Interstitial ordering on the simple cubic lattice, with a hard core and V₆

The infinite simple cubic lattice consists of the integer points (x, y, z), with metric R² = x² + y² + z². Each site has an occupation n = 0 or 1, and H = Σ V nᵢnⱼ, counting each pair once, with couplings labelled by symmetry class. No two particles may form a pair of class 1, 2, 3 or 4. The particles model guest atoms in the large cages of a perovskite framework, ignoring any lower symmetry of the host.

class | R² | example | pairs per site
1 | 1 | (0,0,0) to (1,0,0) | 3
2 | 2 | (0,0,0) to (1,1,0) | 6
3 | 3 | (0,0,0) to (1,1,1) | 4
4 | 4 | (0,0,0) to (2,0,0) | 3
6 | 6 | (0,0,0) to (2,1,1) | 12

Bound the least energy per site E₀ at each filling θ from 0 to close packing, for V₆ = −1 and 1.

With spatial averages θ = ⟨n⟩ and P = ⟨nᵢnⱼ⟩, the energy per site is E = 12V₆P₆. An inequality that holds in every state of a small cluster can be averaged over all the cluster's symmetry images. That makes it a linear constraint on these moments in any configuration, periodic or not. Below, a, b, c, … are the values on a cluster's sites, in order, and brackets give the classes of their pairs. Coexisting domains of two structures attain the chord between their points (θ, E). Kanamori's method proves a chord to be E₀ by writing E minus the chord as a sum of nonnegative terms.

For V₆ = −1, E = −12P₆. A search of periodic cells suggests these structures, with moments (θ, P₆):
I: the empty lattice; (0, 0); E = 0
II: particles only where 3x + 5y − z ≡ 0 mod 12 (12-site cell); (1/12, 1/36); E = −1/3
III: particles only where 4x − y − 2z ≡ 0 mod 9 (9-site cell); (1/9, 1/36); E = −1/3

On the tetrahedron a (−1,−1,−1), b (1,0,0), c (0,1,0), d (0,0,1) [bc, bd, cd excluded; ab, ac, ad in class 6], the integer N = b+c+d−a has ⟨N⟩ = 2θ and ⟨N²⟩ = 4θ − 6P₆, so N(N−1) ≥ 0 gives L₁ = θ − 3P₆ ≥ 0.
Chord I–II is exact, as E + 4θ = 4L₁ ≥ 0.
On the 20-site cluster a (0,0,−1), b (1,0,−1), c (0,1,−1), d (1,1,−1), e (0,−1,0), f (1,−1,0), g (−1,0,0), k (0,0,0), l (1,0,0), m (2,0,0), o (−1,1,0), p (0,1,0), r (1,1,0), s (2,1,0), t (0,2,0), u (1,2,0), v (0,0,1), w (1,0,1), β (0,1,1), γ (1,1,1), add these lines, whose means follow the arrows:
  2(a + b + c + d + v + w + β + γ) − (e + f + g + m + o + s + t + u) − 2(k + l + p + r) → 0
  −3(as + au + bo + bt + cf + cm + de + dg + eγ + fβ + gγ + mβ + ow + sv + tw + uv) − 6(aγ + bβ + cw + dv) → −72P₆
  em + eo + er + fg + fp + fs + gr + gt + ks + ku + lo + lt + mp + mu + ou + st − 2(aw + aβ + bv + bγ + cv + cγ + dw + dβ) → 0, in a further class 5, with R² = 5
Over 151 allowed states the least sum is −2, so L₂ = 1 − 36P₆ ≥ 0.
Chord II–III is exact, as E + 1/3 = (1/3)L₂ ≥ 0.
On a (0,0,−1), b (1,0,−1), c (0,−1,0), d (1,−1,0), e (0,0,0), f (1,0,0), g (2,0,0), k (0,1,0), l (1,1,0), m (0,0,1), o (1,0,1), add:
  g − (a + b + c + d + e + f + k + l + m + o) → −9θ
  ao + bm + cl + dk − (ag + cg + gk + gm) → 0, in class 5
Over 20 allowed states the least sum is −1, so L₃ = 1 − 9θ ≥ 0.
Also 1/9 − θ = (1/9)L₃, so III is close-packed.

So at chemical potential μ the ground state has θ = 1/12 for −4 < μ < 0. A linear program at fixed θ also bounds E₀, starting from the range that the one-site moment leaves each term alone (Fréchet's inequalities). The table gives its bound at the θ of II and III as larger clusters are admitted, and the worst gap there, relative to |E| = 1/3 of II.

θ | 1/12 | 1/9 | gap
each term alone (Fréchet) | −1 | −4/3 | 300%
plus L on ≤ 4 sites | −1/3 | −4/9 | 33%
plus L on ≤ 11 sites | −1/3 | −4/9 | 33%
plus L on ≤ 20 sites | −1/3 | −1/3 | 0

For V₆ = 1, E = 12P₆. The candidates are:
I: θ = 0, E = 0
IV: particles only at (0,0,0), with periods (1,0,2), (−1,2,0), (2,2,0) (12-site cell); (1/12, 0); E = 0
V: particles only where 2x + 4y − z ≡ 0 mod 10 (10-site cell); (1/10, 1/120); E = 1/10
III: θ = 1/9, E = 1/3

Chord I–IV is exact, as E = 12P₆ ≥ 0.
On a cluster of 26 sites, optimized weights (not listed), checked on all 471 allowed states, give L₄ = 5 − 55θ + 66P₆ ≥ 0.
Chord IV–V is not proved: E − (6θ − 6/11) = (6/55)L₄ + (24/5)P₆ ≥ 0 falls 1/22 short, at moments (1/11, 0) for which no structure was found.
On a (1,1,−1), b (0,0,0), c (1,0,0), d (2,0,0), e (0,1,0), f (1,1,0), g (2,1,0), k (0,2,0), l (1,2,0), m (2,2,0), o (0,0,1), p (1,0,1), r (2,0,1), s (0,1,1), t (1,1,1), u (2,1,1), v (0,2,1), w (1,2,1), β (2,2,1), γ (1,1,2), add:
  3(a + γ) − 2(b + d + k + m + o + r + v + β) − 3(c + e + g + l + p + s + u + w) − 4(f + t) → −42θ
  ao + ar + av + aβ + bu + bw + bγ + cv + cβ + ds + dw + dγ + er + eβ + go + gv + kp + ku + kγ + lo + lr + mp + ms + mγ → 24P₆
  2(cw + eu + gs + lp) + bg + bl + br + bv + ck + cm + de + dl + do + dβ + em + gk + ko + kβ + mr + mv + ou + ow + pv + pβ + rs + rw + sβ + uv − 4(ap + as + au + aw + cγ + eγ + gγ + lγ) → 0, in class 5
Over 136 allowed states the least sum is −4, so L₅ = 2 − 21θ + 12P₆ ≥ 0.
Chord V–III is exact, as E − (21θ − 2) = L₅ ≥ 0.
At θ = 1/9 the linear program's bound, with Fréchet's inequalities always kept, drops from 1/3 to 20/99 without L₅. No other single L matters there.

The searches whose results were kept took 1 s, with candidate clusters and inequalities already listed.